Quadrupole sum rules for the m = 1 state of planar hydrogen with flux 1/3, and the bounds that they give

In atomic units and the continuum, H = −½∇² − 1/r in the plane, with an Aharonov–Bohm flux at the origin that shifts each angular momentum m to m + 1/3 (with solutions regular there), and ψ is its nodeless state with m = 1, of energy E = −18/121. The operator W = (x + iy)² raises its angular momentum by 2. Let w be the weights of the normalized Wψ on the levels of H, continuum included, and ω their energies above E, in units of 2|E|. From the sums t_k = Σw/ωᵏ, bound X = Σww′/(ω + ω′), this channel's dispersion sum for two such systems; and P = Σwω/(ω² − ν²), this channel's part of the response at the real frequency ν = 1/3. Bounds are rounded outwards. Widths are taken from the printed bounds; other table entries, intermediate steps and diagnostics use unrounded values.

With s = 6r/11, the reduced radial function of Wψ is g = s^(23/6) e⁻ˢ, with the moments ⟨s⁻²⟩ = 9/115, ⟨s⁻¹⟩ = 6/23, ⟨s⟩ = 13/3, ⟨s²⟩ = 377/18 and ⟨s³⟩ = 3016/27. In its channel, K = (H − E)/(2|E|) acts as K sʲg = [(j + 2)sʲ⁻¹ − ½j(j + 20/3)sʲ⁻²]g. Its lowest levels are ω₁ = ½(1 − (11/23)²) = 204/529 and ω₂ = ½(1 − (11/29)²) = 360/841, and the continuum starts at ½. Since Kg = 2g/s, t₋₁ = 12/23 and t₋₂ = 36/115.

Inverse powers stay polynomial (Dalgarno–Lewis). Matching from the top power down gives K⁻¹g = (23/36 + s/3)g, K⁻²g = (1127/1296 + 49s/108 + s²/12)g and K⁻³g = (177077/116640 + 7699s/9720 + 751s²/4320 + s³/60)g. So t₁ = 23/36 + 13/9 = 25/12, t₂ = ‖K⁻¹g‖²/‖g‖² = 529/1296 + 299/162 + 377/162 = 1979/432, and likewise t₃ = 162569/15552, t₄ = 13713623/559872 and t₅ = 5898846679/100776960. All sums to t₁₈ take 28 ms in exact arithmetic. They are moments in u = 1/ω, which lies between 0 and 529/204. Gauss's rule with k free nodes matches 2k moments, and Radau's, with one more node fixed, matches 2k + 1. If a function's next derivative keeps one sign, so does the error of either.

For X, the kernel uu′/(u + u′) has negative even derivatives in each variable, so Gauss's rule for w is too high. That for wω, with the kernel u²u′²/(u + u′), is too low. One node each gives 1/(2t₋₁) = 23/24 ≤ X ≤ t₁/2 = 25/24. Two nodes for w are the roots of 1421/432 − 34u/9 + u², with 0.3158 at 1.361 and 0.6842 at 2.417. So X ≤ 0.3158²×0.68056 + 2×0.3158×0.6842×0.87071 + 0.6842²×1.2083 ≈ 1.010. For wω they are 0.1928 at 1.178 and 0.3289 at 2.349.
k | last sum used | lower | upper | width/X
1 | t₁ | 0.958 | 1.042 | 8.3%
2 | t₃ | 1.0075 | 1.0099 | 0.24%
3 | t₅ | 1.008989 | 1.009063 | 0.0073%
4 | t₇ | 1.0090370 | 1.0090400 | 0.00030%
5 | t₉ | 1.00903891 | 1.00903906 | 1.5×10⁻⁵%
The closed-form spectrum gives X = 1.00904 to six digits (uncertified).

P is the integral of v/(1 − v/9) over v = u², with weights wω whose moments are t₋₁, t₁, t₃, …; these rules are its Padé approximants. The mean is t₁/t₋₁ = 575/144, and the function is convex, so P ≥ (25/12)/(1 − 575/1296) = 2700/721 ≈ 3.744. The variance of v is 381731/93312. All derivatives are positive, so a node at the end, 1/ω₁² = 279841/41616, gives an upper bound. It takes the share 0.35416 and leaves the rest at 2.4953, so P ≤ (12/23)(0.35416×26.594 + 0.64584×3.4525) ≈ 6.078.
k | last sum used | Gauss | Radau | width/P
1 | t₃ | 3.74 | 6.08 | 42%
2 | t₇ | 5.34 | 5.66 | 5.7%
3 | t₁₁ | 5.592 | 5.622 | 0.53%
4 | t₁₅ | 5.6180 | 5.6203 | 0.041%
The closed-form spectrum gives P = 5.62011 to six digits (uncertified).